The electron repulsion of MgNC from energy bounds alone

MgNC is linear, in the order Mg–N–C along z. It has Mg–N = 1.95 Å and N–C = 1.18 Å. Ĥ is the Coulomb Hamiltonian of 9 electrons (16 more are frozen) in 8 orbitals: 7σ² 2π⁴ 8σ² 9σ¹ of Hartree–Fock (ROHF) in cc-pVDZ, and the lowest 3 of the 6 virtual combinations closest to the ANO-RCC-MB space. Its rounded integrals define a finite-basis problem, not the continuum one. Energies are in mEh, with totals counted from E(ROHF) = −291.941 Eh. The spin-averaged Fock levels are 7σ −656 (74% on N), 2π −448 (66% on N), 8σ −430 (89% on C), 9σ −141 (98% on Mg), 3π 66 (95% on Mg) and 10σ 243 (81% on Mg). Percentages are uncertified weights of orbitals on atoms and, below, of vectors in excitations i → a of the ROHF determinant (only the largest are listed).

ψ is the lowest of 616 ²A₁ states (in C₂v), and A is the electron repulsion, Σ1/r_ij over pairs of the 9 active electrons (in Eh). Operators are projected on these states. Enclose ⟨A⟩ in ψ from the concavity of the lowest energy of Ĥ + λA, using a sharp floor under the second level and these trial states, found anew at each λ in fixed orbitals: Ritz vectors in the Hartree–Fock determinant's Krylov spaces. Bounds are rounded outwards. Widths are taken from the printed bounds; other table entries, intermediate steps and diagnostics use unrounded values.

As exceptions, the worked example's bounds on ⟨A⟩, its δ, each λ* and ratios quoted in the text come from the printed numbers. The Ritz bound U is rounded up, and Temple's L down.

The ROHF value is 13.5. A's spectrum lies between A₋ = 7.41 and A₊ = 14.84. With ψ as a trial state, the lowest ²A₁ level of Ĥ + λ(A − 13.52) obeys E₀(λ) ≤ E₀(0) + λ(⟨A⟩ − 13.52). So ⟨A⟩ is enclosed by a Ritz bound U ≥ E₀(0) and Temple's L = E − σ²/(β − E) ≤ E₀(±λ), where E and σ are a trial state's mean energy and spread. β is the second level (at λ = 0, 71% 8σ → 9σ) rounded down, and is proved by an untimed Cholesky factorization after lifting the lowest state. λ is in mEh per Eh.

Krylov 6 (6 functions) has U = −5.905. At λ = 10, L = −6.7406 − 8.9120²/(225 + 6.7406) ≈ −7.084, so ⟨A⟩ ≥ 13.52 + (−7.084 + 5.905)/10 ≈ 13.402. At λ = −10, L = −5.4672 − 6.4223²/(246 + 5.4672) ≈ −5.632, so ⟨A⟩ ≤ 13.52 + (−5.905 + 5.632)/10 ≈ 13.493.
λ | E | σ | β | L | ⟨A⟩
−50 | −7.255 | 8.53 | 278 | −7.511 | ≤ 13.553
−20 | −5.402 | 5.92 | 256 | −5.537 | ≤ 13.502
−10 | −5.467 | 6.42 | 246 | −5.632 | ≤ 13.493
−5 | −5.638 | 6.94 | 241 | −5.834 | ≤ 13.506
−2 | −5.787 | 7.30 | 238 | −6.006 | ≤ 13.571
0 | −5.905 | 7.55 | 236 | −6.142 | –
2 | −6.040 | 7.81 | 234 | −6.295 | ≥ 13.325
5 | −6.272 | 8.21 | 230 | −6.558 | ≥ 13.389
10 | −6.741 | 8.91 | 225 | −7.084 | ≥ 13.402
20 | −7.997 | 10.4 | 214 | −8.487 | ≥ 13.390
50 | −14.562 | 16.1 | 178 | −15.910 | ≥ 13.319

Summed over excited states, the uncertified curvature −E₀″(0) is χ = 2×0.316²/281 (85% 2π → 3π) + 2×0.355²/319 (84% 9σ → 10σ) + 2×0.325²/365 (91% 2π → 3π) + 2×0.435²/612 (87% 7σ → 10σ) + … ≈ 0.00403. If the uncertainty δ = U − L(0) = 0.237 and χ stayed constant, ±λ would give a width of 2δ/λ + χλ, which is least, 0.087, at λ* = √(0.474/0.00403) ≈ 11. Of the actual 0.091, rounding aside, about 46% comes from the errors of L, 45% from curvature and the rest from the error of U. Upper bounds E cannot replace L: doing so at λ = ±0.5 would claim [13.45573, 13.45772], and miss the true 13.45525.

For each trial space, trying round λ in a range set by λ*, the excitation gap and A's spread, and with the width in units of 0.0669, the distance from ROHF's 13.5222 to the uncertified true 13.4553:
trial | dimension | ms each | δ | λ* | best λ tried | lower | upper | width
ROHF | 1 | <0.1 | 26 | 110 | ±50 | 12.5 | 14.1 | 24
Krylov 2 | 2 | 0.7 | 2.8 | 37 | 20, −50 | 13.20 | 13.61 | 6.1
Krylov 4 | 4 | 1 | 0.76 | 19 | ±20 | 13.34 | 13.52 | 2.7
Krylov 6 | 6 | 2 | 0.24 | 11 | ±10 | 13.402 | 13.493 | 1.4
Krylov 8 | 8 | 2 | 0.041 | 4.5 | ±5 | 13.435 | 13.473 | 0.57
Krylov 12 | 12 | 3 | 0.0022 | 1.0 | ±1 | 13.4509 | 13.4595 | 0.13
Krylov 16 | 16 | 4 | 0.00017 | 0.29 | ±0.2 | 13.4539 | 13.4566 | 0.040

From Krylov 6 to Krylov 16, δ shrinks 1400-fold and the width 34-fold. The ROHF value, 13.522201, is first excluded by Krylov 4, and Krylov 16 proves that correlation in this space lowers ⟨A⟩ by 0.0656 to 0.0684 Eh.

Varying Mg–N, with new orbitals but λ kept near its best value above, Krylov 16 gives:
Mg–N | ROHF value | β − U | δ | λ | lower | upper
1.70 Å | 13.717 | 270 | 6.8×10⁻⁵ | ±0.2 | 13.6590 | 13.6605
1.95 Å | 13.522 | 242 | 0.00017 | ±0.2 | 13.4539 | 13.4566
2.30 Å | 13.335 | 193 | 0.00090 | ±0.5 | 13.2457 | 13.2519
2.60 Å | 13.231 | 152 | 0.0037 | ±1 | 13.122 | 13.136
3.10 Å | 13.127 | 96 | 0.024 | ±1 | 12.982 | 13.040

So ⟨A⟩ falls at each step from 1.70 Å to 3.10 Å.